Grand potential of free fermions on the trillium lattice at T = 1/2

The infinite trillium lattice has sites A, B, C and D in each cell (r₁,r₂,r₃). The bonds are A–B, A–B(0,1,0), A–C, A–C(0,0,−1), A–D(0,1,−1), A–D(1,1,−1), B–C, B–C(−1,0,0), B–D, B–D(0,0,−1), C–D(1,0,0), C–D(1,1,0) and their translates, where a bare letter means cell 0. Spinless fermions hop with the one-particle matrix h, whose elements are −1 on every bond, with site energies 2 on A and 0 on B, C, D measured from the chemical potential. With Boltzmann's constant 1, bound W = 1/4 − T ln 2 − Ω, where Ω is the grand potential per site.

Bounds are rounded outwards (lower ones down, upper ones up), and the gaps between them come from the printed numbers.

Over h's eigenvalues ε, Ω = ⟨ε⟩/2 − T⟨ln 2cosh(ε/2T)⟩. So W is the mean of g(x) = (1/2) ln cosh(√x) over the spectrum of x = h². As a sum of T ln(1 + x/ν²) over Matsubara frequencies ν, g has derivatives of alternating sign. The absolute entries of h map the site weights (3, 2, 2, 2) to (18, 14, 14, 14), at most 7 times as much, so x ≤ 49.

Summing the squares in a row of hᵏ gives the diagonal of h²ᵏ.
At A, h²: 2² + 6×1² = 10; h⁴: 10² + 30×1² = 130; h⁶: 26² + 6×13² + 30×2² + 36×1² = 1846; h⁸: 130² + 6×24² + 6×21² + 12×18² + 6×10² + 18×4² + 26×3² + 54×2² + 30×1² = 28258.
At B, C and D, h²: 6×1² = 6; h⁴: 6² + 30×1² = 66; h⁶: 2×13² + 2×11² + 2×9² + 4×4² + 4×3² + 29×2² + 32×1² = 990; h⁸: 66² + 2×26² + 2×24² + 6×22² + 4×21² + 4×20² + 8×18² + 2×17² + 2×10² + 2×8² + 20×6² + 14×4² + 28×3² + 42×2² + 28×1² = 18018.

For k = 0, 1, …, the moments mₖ = ⟨xᵏ⟩ begin 1, 7, 82, 1204, 20578, 396682, 8437558, 193972786. The means of (49 − x)xᵏ begin 42, 261, 2814, 38418, 611640, 10999860.

A Gauss, Radau or Lobatto rule replaces the spectrum by a few weighted nodes with the same moments up to order K, fixing none, one or both ends of x's range as nodes. The others are the roots of a polynomial that is orthogonal under the weight which vanishes at those ends. The rule integrates a Hermite interpolant of g, whose remainder has one sign, so rules with a node at 0 give lower bounds and the others upper bounds.
K = 1: Lobatto gives (6/7) g(0) + (1/7) g(49), so W ≥ 0.450.
   Gauss gives g(7), so W ≤ 0.979.
K = 2: Radau gives (33/82) g(0) + (49/82) g(82/7), so W ≥ 0.815.
   Radau gives (588/599) g(87/14) + (11/599) g(49) ≈ 0.887 + 0.058, so W ≤ 0.945.
K = 3: Lobatto gives 0.3631 g(0) + 0.6334 g(938/87) + 0.003486 g(49) ≈ 0 + 0.8208 + 0.0110, so W ≥ 0.831.
   Gauss, from the roots of 11x² − 210x + 568, gives 0.7026 g(3.262) + 0.2974 g(15.83) ≈ 0.400 + 0.489, so W ≤ 0.889.
K = 4: Radau, from the roots of 284x² − 7553x + 39630, gives 0.2535 g(0) + 0.61287 g(7.1916) + 0.13361 g(19.403) ≈ 0 + 0.6108 + 0.2480, so W ≥ 0.858.
   Radau, from the roots of 5563x² − 97678x + 234278, gives 0.65266 g(2.8664) + 0.3466 g(14.69) + 0.0007607 g(49) ≈ 0.3372 + 0.5442 + 0.0024, so W ≤ 0.884.
K = 5: Lobatto, from the roots of 117139x² − 2862766x + 13622902, gives 0.2316 g(0) + 0.5927 g(6.473) + 0.1755 g(17.97) + 0.0002177 g(49) ≈ 0 + 0.550 + 0.311 + 0.001, so W ≥ 0.862.
   Gauss, from the roots of 3349x³ − 120999x² + 1076940x − 1648858, gives 0.5077 g(1.925) + 0.4437 g(11.04) + 0.04855 g(23.17) ≈ 0.192 + 0.584 + 0.100, so W ≤ 0.876.
K = 6: Radau, from the roots of 824429x³ − 35938911x² + 428735184x − 1264419458, gives 0.1721 g(0) + 0.49145 g(4.4221) + 0.31352 g(13.522) + 0.02289 g(25.65) ≈ 0 + 0.3500 + 0.4679 + 0.0500, so W ≥ 0.8679.
   Radau, from the roots of 991084x³ − 33490197x² + 278010618x − 390352906, gives 0.47900 g(1.7564) + 0.452939 g(10.3328) + 0.068002 g(21.702) + 5.646×10⁻⁵ g(49) ≈ 0.16774 + 0.57137 + 0.13483 + 0.00018, so W ≤ 0.8742.

Gaps are relative to the last row's midpoint, W ≈ 0.870, and some odd K are skipped.
K | W ≥ | W ≤ | gap/W
6 | 0.8679 | 0.8742 | 0.72%
7 | 0.8685 | 0.8716 | 0.36%
8 | 0.8697 | 0.8713 | 0.18%
10 | 0.87027 | 0.87070 | 0.049%
12 | 0.87040 | 0.87052 | 0.014%
14 | 0.870437 | 0.870472 | 0.0040%
These rules and 14 exact moments took 0.6 s. The high-temperature series begins 7/4 − 41/12 + 602/45 − 174913/2520 ≈ −57.70, with growing terms. Over a range of T, K = 8 gives:
T | W ≥ | W ≤
2 | 0.394096 | 0.394097
1 | 0.641993 | 0.642018
1/2 | 0.8697 | 0.8713
1/4 | 1.013 | 1.025
1/8 | 1.088 | 1.110

Now reverse the hopping's sign on the A–D(1,1,−1) bonds.
At A, h²: 2² + 6×1² = 10; h⁴: 10² + 2×3² + 28×1² = 146; h⁶: 30² + 2×17² + 4×13² + 2×5² + 2×4² + 4×3² + 16×2² + 30×1² = 2366.
At B, h²: 6×1² = 6; h⁴: 6² + 30×1² = 66; h⁶: 2×13² + 2×11² + 2×9² + 3×4² + 2×3² + 19×2² + 34×1² = 918.
At C, h²: 6×1² = 6; h⁴: 6² + 3² + 29×1² = 74; h⁶: 17² + 2×13² + 2×11² + 9² + 3×4² + 2×3² + 21×2² + 34×1² = 1134.
At D, h²: 6×1² = 6; h⁴: 6² + 3² + 29×1² = 74; h⁶: 17² + 2×13² + 2×11² + 9² + 2×4² + 2×3² + 21×2² + 34×1² = 1118.
The moments become 1, 7, 90, 1384, 23138, 407242, …, first differing at m₂. With the same K for both models, it takes K = 4 to prove that this raises Ω, by W ≤ 0.855 against the old bound, W ≥ 0.858.